A pseudospin-7/2 Bose gas with collision energies 1, 0, 0, 7: bounds for all particle numbers

N bosons share the 8 states of a pseudospin f = 7/2, such as the lowest Landau level of a sphere with 7 vortices. With n_F the number of pairs of total spin F = 1, 3, 5, 7,
H = n₁ + 7 n₇.
Bound the ground-state energy E_N for every N, and the energy per pair e = lim 2E_N/N².

Bounds are rounded outwards (lower ones down, upper ones up). Gaps and percentages come from the printed numbers.

The energy per pair is linear in the fractions x_F of pairs with each F, and any condensate bounds it from above. In one Zeeman state the x_F are squared Clebsch–Gordan coefficients, and the energies are about 7 for |7/2⟩, 3.769 for |5/2⟩, 3.084 for |3/2⟩ and 3.046 for |1/2⟩. The lowest has x = (4/21, 2/11, 20/91, 175/429). Among all superpositions of two Zeeman states, the following have the two lowest interior minima. The state √p |5/2⟩ + √(1 − p) |−5/2⟩ has (49/13) p² + (49/13) (1 − p)² + (996/1001) p(1 − p), which is 4271/2002 ≤ 2.134 at p = 1/2. The state √p |5/2⟩ + √(1 − p) |−3/2⟩ has (49/13) p² + (441/143) (1 − p)² + (1944/1001) p(1 − p), which is at most 2.175 at p = 0.43. Varying all 8 amplitudes gives e ≤ 2.120, with x ≈ (0.117, 0.147, 0.450, 0.286).

For k = 1, …, 7, the rank-k multipole's square, N + 2 Σ R_k(F) n_F with the 6j symbol R_k(F) = 8{7/2 7/2 F; 7/2 7/2 k}, isn't negative. So G_k = Σ R_k(F) x_F ≥ −1/(N − 1), which tends to 0. Minimizing over the x_F under such conditions bounds e from below. Start from e ≥ 0 at x₃ = 1, and each time impose the violated one that gains most. Bounds come from the unrounded minima.
1. G₁ = (−59 x₁ − 39 x₃ − 3 x₅ + 49 x₇)/63 is −13/21 there. Imposing G₁ ≥ 0 gives e ≥ 0.403, at x₅ = 49/52 and x₇ = 3/52. In its place, G₄ (which was −0.44) would give no gain and G₅ (which was −0.013) would give no gain.
2. G₂ = (85 x₁ + 5 x₃ − 55 x₅ + 49 x₇)/105 is −7/15 there. Imposing G₂ ≥ 0 gives e ≥ 2.064, at x₁ = 7/36, x₅ = 7/13 and x₇ = 125/468.
3. G₃ = (−143 x₁ + 93 x₃ − 3 x₅ + 49 x₇)/231 is −7/99 there. Imposing G₃ ≥ 0 gives e ≥ 2.098, at x₁ ≈ 0.146, x₃ ≈ 0.093, x₅ ≈ 0.482 and x₇ ≈ 0.279.
All 7 now hold. As Σ x_F = 1,
x₁ + 7 x₇ = 2401/1144 + (351/88) G₁ + (4155/1144) G₂ + (51/104) G₃,
so for every N, (2401/1144) N(N − 1) − (9279/1144) N ≤ 2E_N ≤ 2.120 N(N − 1).

Unrounded, the best condensate has G₁ ≈ 0.00011, G₂ ≈ 9.9×10⁻⁵, G₃ ≈ 0.041, G₄ ≈ 0.20, G₅ ≈ 0.16, G₆ ≈ 0.093, G₇ ≈ 0.13. With its energy rounded up to 2.120, the excess of 0.022 over 2.098 comes from the certificate's terms (multiplier times value in the unrounded state), led by (51/104)·0.0413 for G₃ (92%). The other 8% is rounding and smaller terms.

Any q of the bosons have at least the q-particle ground energy, so that energy per pair also bounds e. It can be taken for the plain H, or after subtracting the best multiples of the G_k.
q | levels | e ≥, plain | e ≥, with G_k | gap | time
2 | 4 | 0.000 | 2.098 | 2.5% | <1 ms
3 | 10 | 0.000 | 2.098 | 2.5% | 60 ms
4 | 24 | 0.113 | 2.098 | 2.5% | 80 ms
6 | 94 | 0.966 | 2.098 | 2.5% | 0.1 s
8 | 289 | 1.220 | 2.098 | 2.5% | 0.2 s
Gaps are shares of 3 − 2.120, the gain over the mean pair energy. So 2.098 ≤ e ≤ 2.120. With the energy capped at that upper bound, the linear program proves that the optimal condensate has 0.116 ≤ x₁ ≤ 0.148 and a spin per boson, √(15.75 G₁), of at most 0.29.

At finite N, the bounds on E_N are:
N | ≥ (same certificate) | ≥ (linear program at this N) | ≤ (diagonalization) | ≤ (condensate)
6 | 7.1 | 7.6 | 14.6 | 31.8
8 | 26.3 | 26.7 | 34.2 | 59.4
9 | 39.0 | 39.3 | 49.0 | 76.4
12 | 89.8 | 89.8 | 99.2 | 140.0
16 | 186.9 | 186.9 | 202.1 | 254.4